The anatomy of a DQG certificate for doublet BeGa, (5e, 8o)

The bond length is set to 2.41 Å. H is the Coulomb Hamiltonian of 5 electrons in the 8 natural orbitals of a ²B₂ CASSCF/cc-pVDZ solution, with 15 inner orbitals (8 a₁, 1 a₂, 3 b₁, 3 b₂) kept full. This finite model is defined by its integrals in double precision, and its lower bounds say nothing about the continuum.

Orbitals (C2v labels; main atomic weights):
1 (a₁): σ; Ga 4s 80%, Be 2s 15%
2 (a₁): σ; Be 2s 59%, Ga 4p 25%
3 (b₂): π; Ga 4p 79%, Be 2p 20%
4 (a₁): σ; Ga 4p 49%, Be 2p 33%
5 (b₁): π; Be 2p 58%, Ga 4p 38%
6 (b₂): π*; Be 2p 77%, Ga 4p 21%
7 (b₁): π*; Ga 4p 55%, Be 2p 39%
8 (a₁): σ*; Be 2p 54%, Ga 4p 22%, non-valence 13%

The determinant Φ with occupations |22100000⟩ and unpaired spins up lies at −1937.7574 hartree. E is H's lowest doublet eigenvalue, in millihartree (mEh) from there, and −E will be called the correlation energy. Which spin and symmetry blocks of the D, Q and G conditions carry the lower bound, and which squares hold its slack?

Energy bounds are rounded outwards (lower ones down, upper ones up). The gaps and percentages that follow come from the printed numbers, except the channels' shares in Φ and Ψ, which are rounded to add up to 100%.

⟨H⟩ is linear in the one- and two-electron density matrices (the moments), so its minimum under conditions that every state obeys is a lower bound, here certified in interval arithmetic. The minimizing moments are called the optimum. With annihilators a, occupations n = a†a and their total N, ⟨B†B⟩ ≥ 0 for any linear combination B of monomials aa (D), a†a† (Q) or a†a (G). For aaa (T1) or a†aa (T2), the three-electron terms cancel in ⟨B†B + BB†⟩ ≥ 0. T2′ is ⟨B†B + CC†⟩ ≥ 0, where C is of type a†aa and B adds single annihilators to it. The moments are averaged over the doublet (Φ's and Ψ's below, too), and obey the sum rules ⟨S²⟩ = 3/4 and ⟨X(N − 5)⟩ = 0 for X = 1 or a†a. So the 5 electrons form 4 singlet and 6 triplet pairs, and the 11 holes 35/2 and 75/2. The singlet operators are P(p,q) = (a_p↑a_q↓ + a_q↑a_p↓)/√2, P(p,p) = a_p↑a_p↓ and C(p,q) = (a†_p↑a_q↑ + a†_p↓a_q↓)/√2, and the triplets are represented by R(p,q) = a_p↑a_q↑ and M(p,q) = a†_p↑a_q↓. Each condition thus splits into a singlet and a triplet channel, which are matrices with a row for each operator.

Full CI (252 ²B₂ functions) gives a state Ψ with the leading weights |22100000⟩ 0.852, |20120000⟩ 0.050, |21010100⟩ 0.018, |20102000⟩ 0.013, |11101010⟩ 0.0080, |11110001⟩ 0.0080 and occupations 1.936, 1.787, 0.982, 0.139, 0.054, 0.050, 0.032, 0.019. Another doublet lies only about 26 mEh higher, so an optimum may resemble a mixture of states more than Ψ. Ψ proves E ≤ −74.90 and is numerically exact, so a lower bound's gap to that is its own slack. DQG gives E ≥ −98.5 in 0.1 s, a gap of 23.6 mEh, or 32% of the correlation energy.

The multipliers found write H − L = Σ w B†B, with L the bound and w ≥ 0 in mEh, up to the sum rules and the spin average. So in Φ the squares add up to −L = 98.5 mEh. These are the largest, with the leading terms of each normalized B (all such details are uncertified).
block | terms of B that annihilate Φ | its other terms | w | ⟨B†B⟩ in Φ | product
G singlet A₁ | 0.40 C(1,2) + 0.39 C(4,8) + 0.37 C(3,6) + … | 0.16 C(6,3) − 0.15 C(2,2) + 0.14 C(1,1) − 0.13 C(4,2) − 0.05 C(4,1) + … | 710 | 0.034 | 24.1
D singlet A₁ | 0.59 P(8,8) + 0.38 P(4,4) + 0.31 P(5,5) + … | 0.24 P(2,2) + 0.10 P(1,1) − 0.07 P(1,2) | 162 | 0.069 | 11.2
G singlet B₁ | 0.63 C(2,7) − 0.54 C(1,5) + 0.42 C(1,7) + … | −0.14 C(5,1) + 0.10 C(7,2) + 0.09 C(7,1) + 0.08 C(5,2) | 243 | 0.044 | 10.7
Q singlet A₁ | 0.84 P†(1,1) + 0.36 P†(1,2) + 0.28 P†(2,2) + … | 0.13 P†(4,4) + 0.10 P†(7,7) − 0.09 P†(5,7) + 0.09 P†(3,6) + 0.08 P†(5,5) + … | 185 | 0.053 | 9.81
That is 57% of the sum.

In Ψ they add up to the gap, and the bound would be exact if every B annihilated Ψ. These are the largest there.
block | terms of B that annihilate Φ | its other terms | w | ⟨B†B⟩ in Ψ | product
G singlet A₁ | 0.40 C(1,2) + 0.39 C(4,8) + 0.37 C(3,6) + … | 0.16 C(6,3) − 0.15 C(2,2) + 0.14 C(1,1) − 0.13 C(4,2) − 0.05 C(4,1) + … | 710 | 0.0051 | 3.62
G singlet B₂ | 0.65 C(2,6) + 0.63 C(1,3) + 0.27 C(3,8) + … | 0.15 C(3,1) + 0.13 C(6,2) + 0.05 C(8,3) − 0.03 C(3,2) + 0.02 C(6,1) | 202 | 0.012 | 2.42
G triplet A₁ | 0.74 M(1,1) + 0.35 M(1,2) + 0.27 M(2,2) + … | −0.04 M(3,3) − 0.02 M(6,3) − 0.01 M(4,1) − 0.01 M(8,2) + … | 239 | 0.0065 | 1.55
G singlet B₂ | 0.50 C(2,3) + 0.48 C(1,6) + 0.41 C(3,8) + … | 0.10 C(3,2) + 0.08 C(8,3) + 0.05 C(6,1) − 0.05 C(6,2) − 0.04 C(4,3) | 110 | 0.013 | 1.43
That is 38% of the sum.

Each channel's share of those two sums, over all its squares before rounding, and the bound without it:
channel | rows | in Φ | in Ψ | E ≥ without it | factor on the gap
D singlet | 36 | 23% | 19% | −125.2 | ×2.13
D triplet | 28 | < 1% | 9% | −102.1 | ×1.15
Q singlet | 36 | 15% | 9% | −102.9 | ×1.19
Q triplet | 28 | < 1% | < 1% | −98.5 | ×1.00
G singlet | 64 | 52% | 43% | −287 | ×8.99
G triplet | 64 | 10% | 20% | −118.3 | ×1.84

Without the G singlet, the optimum violates G, for example on orbitals 1, 2 [σ], 5 [π] and 7 [π*]. Take B₁ = a†₇↑a₅↑ and B₂ = a†₁↑a₂↑.
rounded mean of | Ψ | optimum
B₁†B₁ = n₅↑(1−n₇↑) = n₅↑ − n₅↑n₇↑ | 0.026 | 0.134
B₂†B₂ = (1−n₁↑)n₂↑ = n₂↑ − n₁↑n₂↑ | 0.027 | −0.031
B₁†B₂ = a†₅↑a₇↑a†₁↑a₂↑ = a†₁↑a†₅↑a₇↑a₂↑ | 0.004 | 0.137
The last column's −0.031 for B₂ is already impossible, and the cross term makes it worse. For B = B₁ − B₂, ⟨B†B⟩ = 0.134 − 0.031 − 2×0.137 = −0.171, against 0.045 in Ψ.

Without the D singlet, the optimum violates D, for example on orbital 3 [π]. For B = a₃↓a₃↑, B†B = n₃↑n₃↓ has the mean 0.008 in Ψ, but −0.052 in that optimum.

Without the G triplet, the optimum violates G, for example on orbital 1 [σ]. For B = a†₁↑a₁↓, B†B = (1−n₁↑)n₁↓ = n₁↓ − n₁↑n₁↓ has the mean 0.015 in Ψ, but −0.054 in that optimum.

Without the D triplet, the optimum violates D, for example on orbitals 3 [π] and 6 [π*]. For B = a₆↑a₃↑, B†B = n₃↑n₆↑ has the mean 0.008 in Ψ, but −0.018 in that optimum.

Dropping a single symmetry block of G gives these lower bounds, and factors on the gap.
symmetry | rows | singlet | triplet
A₁ | 24 | −262.4 (×7.94) | −116.2 (×1.75)
A₂ | 8 | −98.5 (×1.00) | −98.5 (×1.00)
B₁ | 16 | −119.8 (×1.90) | −98.8 (×1.01)
B₂ | 16 | −118.4 (×1.84) | −100.4 (×1.08)

Adding three-index channels to DQG, one at a time:
added | rows | E ≥ | gap closed | seconds
T1 doublet | 168 | −94.79 | 16% | 0.5
T1 quartet | 56 | −98.5 | 0% | 0.4
T2′ doublet | 520 | −77.08 | 91% | 1.2
T2′ quartet | 224 | −90.96 | 32% | 0.3
all four | 968 | −77.08 | 91% | 1.8